Density-matrix bounds for CSb as its bond stretches, (7e, 7o)

The bond length is set to r = 1.6, 1.89, 2.3, 2.7, 3.2, 3.8 and 4.7 Å. At each point H is the Coulomb Hamiltonian of 7 electrons in the 7 natural orbitals of a ²A₁ CASSCF/def2-SVP (core potential on Sb) solution, with 11 inner orbitals (6 a₁, 1 a₂, 2 b₁, 2 b₂) kept full. The orbitals are instead those of ²B₁ at 2.7, 3.2, 3.8 and 4.7 Å. This finite model is defined by its integrals in double precision, and its lower bounds say nothing about the continuum.

Orbitals at 1.89 Å (C2v labels; main atomic weights):
1 (a₁): σ; C 2s 55%, Sb 5p 38%
2 (b₁), 3 (b₂): π; Sb 5p 52%, C 2p 47%
4 (a₁): σ on C; C 2p 68%, C 2s 23%
5 (b₁), 6 (b₂): π*; C 2p 53%, Sb 5p 47%
7 (a₁): σ*; Sb 5p 49%, C 2p 22%

E(r) is H's lowest doublet eigenvalue, in millihartree (mEh) from −276.894 hartree. The correlation energy will mean its depth below Φ, the high-spin determinant of these orbitals with most weight in that state. How do the lower bounds hold up along this path, and what do they prove about its shape?

Energy bounds are rounded outwards (lower ones down, upper ones up). The gaps and percentages that follow come from the printed numbers.

⟨H⟩ is linear in the one- and two-electron density matrices (the moments), so its minimum under conditions that every state obeys is a lower bound, here certified in interval arithmetic. The minimizing moments are called the optimum. With annihilators a, occupations n = a†a and their total N, ⟨B†B⟩ ≥ 0 for any linear combination B of monomials aa (D), a†a† (Q) or a†a (G). For aaa (T1) or a†aa (T2), the three-electron terms cancel in ⟨B†B + BB†⟩ ≥ 0. With S_z = S = 1/2, the sum rules are ⟨X(N↑ − 4)⟩ = ⟨X(N↓ − 3)⟩ = ⟨XS₊⟩ = 0 for X = 1 or a†a.

Full CI gives the trial state Ψ, which is numerically exact, so the gaps below are the lower bounds' own slack.
r | state | natural occupations | weight of Φ | correlation energy | E ≤
1.6 Å | ²A₁ | 1.97 1.91 1.91 1.00 0.10 0.10 0.02 | 0.88 | 108 | −48.843
1.89 Å | ²A₁ | 1.96 1.84 1.84 1.00 0.17 0.17 0.03 | 0.80 | 139 | −138.683
2.3 Å | ²A₁ | 1.94 1.68 1.68 1.00 0.32 0.32 0.05 | 0.64 | 190 | −102.36
2.7 Å | ²B₁ | 1.95 1.79 1.46 0.99 0.54 0.21 0.07 | 0.58 | 177 | −61.68
3.2 Å | ²B₁ | 1.95 1.49 1.16 1.00 0.84 0.51 0.05 | 0.31 | 248 | −43.772
3.8 Å | ²B₁ | 1.95 1.23 1.05 1.00 0.95 0.77 0.05 | 0.19 | 321 | −39.155
4.7 Å | ²B₁ | 1.95 1.07 1.01 1.00 0.99 0.93 0.05 | 0.14 | 388 | −38.045
At 2.7 Å, 3.2 Å, 3.8 Å and 4.7 Å, Φ is a poor reference. It may lie well above the Hartree–Fock determinant, which would make the relative gaps there look smaller.

Lower bounds, with each gap as a share of the correlation energy:
r | DQ | DQG | DQG+T1 | DQG+T1+T2
1.6 Å | −537 (452%) | −61.31 (12%) | −54.30 (5.1%) | −49.758 (0.85%)
1.89 Å | −802 (477%) | −157.79 (14%) | −147.96 (6.7%) | −140.489 (1.3%)
2.3 Å | −1023 (485%) | −133.8 (17%) | −119.69 (9.1%) | −106.55 (2.2%)
2.7 Å | −1224 (657%) | −91.0 (17%) | −77.75 (9.1%) | −64.68 (1.7%)
3.2 Å | −1384 (540%) | −62.22 (7.4%) | −52.68 (3.6%) | −44.680 (0.37%)
3.8 Å | −1515 (460%) | −52.43 (4.1%) | −45.60 (2.0%) | −39.339 (0.057%)
4.7 Å | −1654 (416%) | −49.21 (2.9%) | −43.76 (1.5%) | −38.061 (0.0041%)
mean seconds | 0.1 | 0.2 | 0.5 | 3.0

Next is the DQG optimum, uncertified. An eigenvalue is the least value of a condition's mean square over B with coefficients of norm 1 (– if above −10⁻⁵). At 2.3 Å, 2.7 Å, 3.2 Å, 3.8 Å and 4.7 Å another doublet is so close that the optimum may resemble a mixture of states.
r | DQG gap | largest difference from Ψ's occupations | T1 eigenvalue | T2 eigenvalue | gap closed by T1
1.6 Å | 12.467 | 0.017 | −0.013 | −0.017 | 56%
1.89 Å | 19.107 | 0.055 | −0.026 | −0.029 | 51%
2.3 Å | 31.44 | 0.28 | −0.042 | −0.052 | 45%
2.7 Å | 29.32 | 0.29 | −0.045 | −0.055 | 45%
3.2 Å | 18.448 | 0.25 | −0.051 | −0.083 | 52%
3.8 Å | 13.275 | 0.21 | −0.064 | −0.11 | 51%
4.7 Å | 11.165 | 0.16 | −0.046 | −0.078 | 49%

At 1.89 Å, Ψ has the leading weights |2221000⟩ 0.800, |2021200⟩ 0.034, |2201020⟩ 0.034 (digits are occupations of that point's natural orbitals, in order). The DQG optimum violates T1, for example on orbitals 1 [σ], 4 [σ on C] and 5 [π*]. Take B₁ = a₅↓a₄↓a₁↑ and B₂ = a₅↓a₄↓a₄↑ (braces are anticommutators).
rounded mean of | Ψ | DQG
{B₁†, B₁} = n₁↑n₄↓n₅↓ + (1−n₁↑)(1−n₄↓)(1−n₅↓) = 1 − n₁↑ − n₄↓ − n₅↓ + n₁↑n₄↓ + n₁↑n₅↓ + n₄↓n₅↓ | 0.011 | 0.005
{B₂†, B₂} = n₄↑n₄↓n₅↓ + (1−n₄↑)(1−n₄↓)(1−n₅↓) | 0.006 | −0.003
{B₁†, B₂} = [n₄↓n₅↓ − (1−n₄↓)(1−n₅↓)]a†₁↑a₄↑ = −(1 − n₄↓ − n₅↓)a†₁↑a₄↑ | −0.004 | −0.012
The last column's −0.003 for B₂ is already impossible, and the cross term makes it worse. For B = B₁ + B₂, ⟨B†B + BB†⟩ = 0.005 − 0.003 − 2×0.012 = −0.022, against 0.009 in Ψ. Alone, this 2×2 block gives E ≥ −157.68, closing 0.6% of the gap.

That optimum also violates T2, for example on orbitals 2, 3 [π] and 4 [σ on C]. For B = a†₄↑a₃↓a₂↓, {B†, B} = n₂↓n₃↓(1−n₄↑) + (1−n₂↓)(1−n₃↓)n₄↑ = n₄↑ + n₂↓n₃↓ − n₂↓n₄↑ − n₃↓n₄↑ has the mean 0.012 in Ψ, but −0.005 in that optimum. Alone, this inequality gives E ≥ −157.77, closing 0.1% of the gap.

At 2.3 Å, where the DQG gap is largest in mEh, Ψ has the leading weights |2221000⟩ 0.641, |2021200⟩ 0.067, |2201020⟩ 0.067. The DQG optimum violates T1, for example on orbitals 2 [π] and 5 [π*]. For B = a₅↑a₂↓a₂↑, {B†, B} = n₂↑n₂↓n₅↑ + (1−n₂↑)(1−n₂↓)(1−n₅↑) = 1 − n₂↑ − n₂↓ − n₅↑ + n₂↑n₂↓ + n₂↑n₅↑ + n₂↓n₅↑ has the mean 0.004 in Ψ, but −0.015 in that optimum. Alone, this inequality gains next to nothing.

That optimum also violates T2, for example on orbitals 3 [π] and 5, 6 [π*]. For B = a†₅↑a₆↓a₃↓, {B†, B} = n₃↓(1−n₅↑)n₆↓ + (1−n₃↓)n₅↑(1−n₆↓) = n₅↑ − n₃↓n₅↑ + n₃↓n₆↓ − n₅↑n₆↓ has the mean 0.009 in Ψ, but −0.023 in that optimum. Alone, this inequality gains next to nothing.

At 4.7 Å, Ψ has the leading weights |2111110⟩ 0.161, |2221000⟩ 0.139, |2201200⟩ 0.134. The DQG optimum violates T2, for example on orbitals 1 [C 2sσ], 2 [σ] and 6 [σ*]. Take B₁ = a†₁↓a₆↓a₁↑ and B₂ = a†₁↓a₂↓a₁↑.
rounded mean of | Ψ | DQG
{B₁†, B₁} = n₁↑(1−n₁↓)n₆↓ + (1−n₁↑)n₁↓(1−n₆↓) = n₁↓ − n₁↑n₁↓ + n₁↑n₆↓ − n₁↓n₆↓ | 0.000 | −0.001
{B₂†, B₂} = n₁↑(1−n₁↓)n₂↓ + (1−n₁↑)n₁↓(1−n₂↓) | 0.000 | −0.001
{B₁†, B₂} = [n₁↑(1−n₁↓) − (1−n₁↑)n₁↓]a†₆↓a₂↓ = (n₁↑ − n₁↓)a†₆↓a₂↓ | 0.000 | 0.019
The last column's −0.001 for B₁ is already impossible, and the cross term makes it worse. For B = B₁ − B₂, ⟨B†B + BB†⟩ = −0.001 − 0.001 − 2×0.019 = −0.040, against 0.000 in Ψ. Alone, this 2×2 block, the better of two tried, gives E ≥ −49.12, closing 0.8% of the gap.

One point's lower bound and another's upper bound enclose E(4.7 Å) − E(1.89 Å), which the trial energies put at 100.638.
conditions | at least | at most | width over that
DQG | −49.21 − (−138.683) = 89.473 | −38.045 − (−157.79) = 119.745 | 30%
DQG+T1 | −43.76 − (−138.683) = 94.923 | −38.045 − (−147.96) = 109.915 | 15%
DQG+T1+T2 | −38.061 − (−138.683) = 100.622 | −38.045 − (−140.489) = 102.444 | 1.8%
DQG proves that 1.89 Å is the lowest of these points in this orbital space, whereas DQ cannot rule out 1.6 Å, 2.3 Å, 2.7 Å, 3.2 Å, 3.8 Å or 4.7 Å.